Closed-walk bounds for the Γ-matrix Kitaev model on the plaquette square lattice, K = (3, 1)

Spins 3/2, each with five anticommuting Hermitian matrices Γ that square to 1, sit on the infinite plaquette square lattice. Its 2D cell has four sites (A1 to A4), and A2(0,−1) is A2 shifted by (0,−1) cells. Each cell's eight bonds form two symmetry classes:
class 1, K₁ = 3: A1–A2, A1–A4, A2–A3, A3–A4 (making squares)
class 2, K₂ = 1: A1–A2(0,−1), A1–A4(−1,0), A2–A3(−1,0), A3–A4(0,1) (making squares)
A site uses a different Γ for each of its bonds in H = Σ K ΓᵢΓⱼ. Bound the ground-state energy per site, e, without assuming a flux sector.

Bounds are rounded outwards (lower ones down, upper ones up), and any percentage after “over” down. Gaps come from the printed bounds.

Kitaev's mapping turns H into free Majorana fermions with conserved bond signs uᵢⱼ = −uⱼᵢ = ±1. For the best signs, e = −⟨|ε|⟩/2, averaged over the eigenvalues ε of Mᵢⱼ = iKuᵢⱼ. Row sums show |ε| ≤ 8. The moments μₙ = ⟨εⁿ⟩ count closed walks, and odd loops cancel against their reverses. Let w₁, w₂, w₃, w₄, w₅ be the mean product of iu around these loops, from −1 (π flux) to 1:
w₁: A1–A2–A3–A4, one square a cell
w₂: A1–A2–A3(−1,0)–A4(−1,0), two squares a cell
w₃: A1–A2(0,−1)–A3(−1,−1)–A4(−1,0), one square a cell
w₄: A1–A4–A3–A2–A3(−1,0)–A4(−1,0), four hexagons a cell
w₅: A1–A4–A3(0,−1)–A2(0,−1)–A3(−1,−1)–A4(−1,0), four hexagons a cell
With ΣK² = 20 at A1,
  μ₂ = 20
  μ₄ = 636 + 162w₁ + 36w₂ + 2w₃
  μ₆ = 23240 + 10692w₁ + 3240w₂ + 228w₃ + 972w₄ + 108w₅
  μ₈ = 925812 + 569592w₁ + 215280w₂ + 17912w₃ + 117936w₄ + 14256w₅ + 18864v
where −1 ≤ v ≤ 1 averages the 36 further loops a cell that 8 steps can trace.

Cauchy–Schwarz gives e ≥ −√μ₂/2 ≥ −2.2361. An even polynomial that touches t = |ε| from above at 4 and 5 uses more:
  40400 + 6141t² − 102t⁴ + t⁶ − 29160t = (t − 4)²(t − 5)²(101 + 18t + t²) ≥ 0.
Averaging gives 29160⟨|ε|⟩ ≤ 121588 − 5832w₁ − 432w₂ + 24w₃ + 972w₄ + 108w₅, which is at most 128956, at w₁ = −1, w₂ = −1, w₃ = 1, w₄ = 1 and w₅ = 1. So e ≥ −32239/14580 > −2.2112.

For a trial sector, take u = 1 along each bond as listed, but −1 on A1–A2(0,−1) and A3–A4(0,1), repeated in every cell. Then w₁ = −1, w₂ = −1, w₃ = −1, w₄ = 1 and w₅ = 1, and this sector has μ₄ = 436 and μ₆ = 10160. Hölder's inequality gives e ≤ −√(μ₂³/μ₄)/2 ≤ −2.1417, and polynomials under |ε| of degree 8, 12 and 60 give −2.2028, −2.2084 and −2.2090. An uncertified band sum is −2.2091.

Any even polynomial above |ε| on [0, 8] bounds e from below once every loop is given its worst flux. A linear program picks one of each degree, and Sturm's theorem checks it. The last two columns describe the uncertified optimum, and like the gap they use the loop relations.
degree | loop types | e ≥ | with loop relations | relative gap to −2.2090 | touches at t | w₁, w₂, w₃, w₄
2 | 0 | −2.2361 | −2.2361 | 1.2% | 4.5 | –
4 | 3 | −2.2229 | −2.2229 | 0.63% | 4.4, 8.0 | −1, −1, −1
6 | 5 | −2.2108 | −2.2102 | 0.054% | 3.7, 5.1 | −1, −1, −1, 1
8 | 15 | −2.2108 | −2.2098 | 0.036% | 3.7, 5.0, 8.0 | −1, −1, −1, 1
10 | 43 | −2.2108 | −2.2092 | 0.0091% | 3.3, 4.5, 5.4 | −1, −1, −1, 1
12 | 181 | −2.2108 | −2.2092 | 0.0091% | 3.3, 4.4, 5.4, 8.0 | −1, −1, −1, 1
Loops of types 2 and 3 merge into one of type 5, whose sign is their product. That relation requires −w₂ + w₃ + w₅ ≤ 1. Without the relations, the optimum at degree 6 has w₂ = −1, w₃ = 1 and w₅ = 1, which makes the left side 3.

The best lower bound is the table's entry for degree 10 with loop relations, from a separate polynomial that isn't printed. So −2.2092 ≤ e ≤ −2.2090. At degree 12 with the loop relations, w₁ ≥ −0.99 would force e ≥ −2.2075, so over 99% of those squares have π flux; and w₂ ≥ −0.99 would force e ≥ −2.2089, so over 99% of those squares have π flux; and w₃ ≥ −0.76 would force e ≥ −2.2089, so over 88% of those squares have π flux. Only w₁, w₂ and w₃ were tested in this way.